Handy–Bessis bounds for the double well x⁸ + 10x⁶ + 3x⁴ − 4x²

A particle on the whole line has H = p² + V, with V = x⁸ + 10x⁶ + 3x⁴ − 4x² and ħ = 2m = 1. V has local minima of −0.659 at x ≈ ±0.524; a local maximum of 0 at x = 0. Bound the lowest level, E₀.

Bounds, including derived ones, are rounded outwards (lower ones down, upper ones up). Widths come from the printed numbers.

The lowest state has no node, so μₜ = ∫xᵗψ dx are the moments of a positive measure. For a test function h, (H − E)h = R with
  R = −h″ + (x⁸ + 10x⁶ + 3x⁴ − 4x² − E)h.
At E = E₀, ∫Rψ dx = 0. Taking h = xᵗ for even t gives
  μₜ₊₈ + 10μₜ₊₆ + 3μₜ₊₄ − 4μₜ₊₂ − Eμₜ − t(t − 1)μₜ₋₂ = 0
With μ₀ = 1, in terms of E, μ₂, μ₄ and μ₆,
  μ₈ = E + 4μ₂ − 3μ₄ − 10μ₆
  μ₁₀ = 2 − 10E − 40μ₂ + Eμ₂ + 34μ₄ + 97μ₆
  μ₁₂ = −20 + 97E + 400μ₂ − 10Eμ₂ − 331μ₄ + Eμ₄ − 936μ₆
  μ₁₄ = 194 − 936E − 3864μ₂ + 97Eμ₂ + 3226μ₄ − 10Eμ₄ + 9029μ₆ + Eμ₆
  μ₁₆ = −1872 + 9029E + E² + 37280μ₂ − 932Eμ₂ − 31131μ₄ + 94Eμ₄ − 87038μ₆ − 20Eμ₆

Their Hankel matrix must be positive. For instance,
  μ₄μ₈ − μ₆² = Eμ₄ + 4μ₂μ₄ − 3μ₄² − 10μ₄μ₆ − μ₆² ≥ 0
  μ₆μ₁₀ − μ₈² = −E² − 8Eμ₂ + 6Eμ₄ + 2μ₆ + 10Eμ₆ − 16μ₂² + 24μ₂μ₄ + 40μ₂μ₆ + Eμ₂μ₆ − 9μ₄² − 26μ₄μ₆ − 3μ₆² ≥ 0
Where that fails, some h has R > 0, which the integral above forbids at E₀. At E = 0.3,
  h = x⁴ − 5x² + 7
  h″ = 12x² − 10
  R = x¹² + 5x¹⁰ − 40x⁸ + 51x⁶ + 40.7x⁴ − 38.5x² + 7.9
R is positive, with minimum 1.0 at x ≈ ±0.577. As h > 0 too, the local energy E + R/h exceeds E, and E₀ > 0.3 (Barta).
At E = 2.8,
  h = x⁶ − 10x⁴ + 33x² − 25
  h″ = 30x⁴ − 120x² + 66
  R = x¹⁴ − 64x¹⁰ + 271x⁸ − 113.8x⁶ − 209x⁴ + 127.6x² + 4
R is positive, with minimum 4.0 at x = 0. Here h changes sign at x ≈ ±1.03. Kept only where h < 0, so that hR < 0, the test function is a trial state of energy below E, so E₀ < 2.8.
The table has the best bounds found as more moments are used, each with an exactly checked h. Diagonalization guides the search for E. The interval's width is relative to the first excitation energy, E₁ − E₀ ≈ 5.40.

moments up to | largest parity block | E₀ | width | seconds
x⁸ | 3 | ≥ −0.7 | — | 0.02
x¹⁰ | 3 | ≥ −0.7 | — | 0.02
x¹² | 4 | ≥ 0.7 | — | 0.03
x¹⁴ | 4 | [1.20, 2.5] | 0.24 | 0.03
x¹⁶ | 5 | [1.20, 1.70] | 0.093 | 0.03
x²⁰ | 6 | [1.579, 1.69] | 0.021 | 0.04
x²⁴ | 7 | [1.602, 1.6130] | 0.0020 | 0.05
x²⁸ | 8 | [1.6072, 1.60874] | 2.9×10⁻⁴ | 0.05
x³² | 9 | [1.608402, 1.60869] | 5.3×10⁻⁵ | 0.07
x⁴⁰ | 11 | [1.6084439, 1.6084468] | 5.4×10⁻⁷ | 0.1

Any positive factor may multiply both the measure and the test function, which changes the recursion. With moments up to x¹⁶, and factors scaled to the diagonalized state's size:

factor | E₀ | width
exp(−0.6x²) | [1.47, 1.78] | 0.057
exp(−1.4x²) | [1.576, 1.86] | 0.053
exp(−4x²) | [1.53, 1.84] | 0.057
exp(−0.6x⁴) | [1.585, 1.69] | 0.019
exp(−1.6x⁴) | ≤ 1.92 | —
exp(−4x⁴) | ≤ 2.7 | —

With the factor exp(−0.6x⁴),
  R = −h″ + 4.8x³h′ + (x⁸ + 4.24x⁶ + 3x⁴ + 3.2x² − E)h
  μₜ₊₈ + 4.24μₜ₊₆ + 3μₜ₊₄ + 1.6(3t + 2)μₜ₊₂ − Eμₜ − t(t − 1)μₜ₋₂ = 0
At E = 1.58,
  h = x⁸ − 3.6x⁶ + 8x⁴ − 19.1x² + 24.13
  h′ = 8x⁷ − 21.6x⁵ + 32x³ − 38.2x
  h″ = 56x⁶ − 108x⁴ + 96x² − 38.2
  R = x¹⁶ + 0.64x¹⁴ − 4.264x¹² + 45.62x¹⁰ − 149.634x⁸ + 173.8992x⁶ − 76.73x⁴ + 11.394x² + 0.0746
R is positive, with minimum 0.075 at x = 0. Also h > 0, so E₀ > 1.58.
At E = 1.7,
  h = x⁶ − 5x⁴ + 15x² − 18.7
  h′ = 6x⁵ − 20x³ + 30x
  h″ = 30x⁴ − 60x² + 30
  R = x¹⁴ − 0.76x¹² − 3.2x¹⁰ + 61.9x⁸ − 147.988x⁶ + 114.4x⁴ − 25.34x² + 1.79
R is positive, with minimum 0.094 at x ≈ ±0.389. Here h changes sign at x ≈ ±1.45, so E₀ < 1.7.

moments up to | E₀ with this factor | width | seconds
x⁸ | ≥ −0.1 | — | 0.02
x¹⁰ | [−0.1, 2.6] | 0.50 | 0.02
x¹² | [1.45, 2.6] | 0.21 | 0.03
x¹⁴ | [1.45, 1.69] | 0.044 | 0.03
x¹⁶ | [1.585, 1.69] | 0.019 | 0.03
x²⁰ | [1.6069, 1.615] | 0.0015 | 0.04
x²⁴ | [1.60832, 1.60887] | 1.0×10⁻⁴ | 0.05
x²⁸ | [1.608437, 1.608477] | 7.4×10⁻⁶ | 0.07
x³² | [1.6084448, 1.6084476] | 5.2×10⁻⁷ | 0.08
x⁴⁰ | [1.60844539, 1.60844541] | 3.7×10⁻⁹ | 0.1

Perturbation theory about the oscillator 7.84x², whose lowest state is exp(−1.4x²), multiplies that state by 1 + h₁ + h₂ + …, with
  h₁ = (380381x² − 511350x⁴ − 294000x⁶ − 19600x⁸)/878080
Its partial sums, of the terms as rounded, compare with the best bounds on E₀ as follows.

order | energy term | sum | (sum − nearer bound)/(E₁ − E₀)
0 and 1 | ≈ 1.934 | 1.934 | 0.060
2 | ≈ −1.982 | −0.048 | −0.31
3 | ≈ 24.815 | 24.767 | 4.3
4 | ≈ −623.551 | −598.784 | −110

Let E* be the lowest level for odd states. With test functions x exp(−0.6x⁴) h,
  R = −h″ + (4.8x³ − 2x⁻¹)h′ + (x⁸ + 4.24x⁶ + 3x⁴ + 8x² − E)h
  μₜ₊₈ + 4.24μₜ₊₆ + 3μₜ₊₄ + 1.6(3t + 5)μₜ₊₂ − Eμₜ − t(t + 1)μₜ₋₂ = 0
  μ₈ = E − 8μ₂ − 3μ₄ − 4.24μ₆
  μ₁₀ = (3750 − 2650E + 21200μ₂ + 625Eμ₂ − 3050μ₄ + 9361μ₆)/625
  μ₁₂ = (−397500 + 234025E − 1559700μ₂ − 66250Eμ₂ + 463925μ₄ + 15625Eμ₄ − 1218516μ₆)/15625
At E = 6.8,
  h = x⁸ − 5x⁶ + 12x⁴ − 19.4x² + 17
  h′ = 8x⁷ − 30x⁵ + 48x³ − 38.8x
  h″ = 56x⁶ − 150x⁴ + 144x² − 38.8
  R = x¹⁶ − 0.76x¹⁴ − 6.2x¹² + 62.88x¹⁰ − 220.056x⁸ + 302.28x⁶ − 162.04x⁴ + 27.92x² + 0.8
R is positive, with minimum 0.14 at x ≈ ±0.696. Also h > 0, so E* > 6.8.
At E = 7.4,
  h = x⁶ − 5x⁴ + 11x² − 10
  h′ = 6x⁵ − 20x³ + 22x
  h″ = 30x⁴ − 60x² + 22
  R = x¹⁴ − 0.76x¹² − 7.2x¹⁰ + 58.44x⁸ − 152.8x⁶ + 158.6x⁴ − 61.4x² + 8
R is positive, with minimum 0.17 at x ≈ ±0.561. Here h changes sign at x ≈ ±1.41, so E* < 7.4.
Moments up to x⁴⁰ put E* in [7.00547042, 7.00547051], and E* − E₀ in [5.39702501, 5.39702512].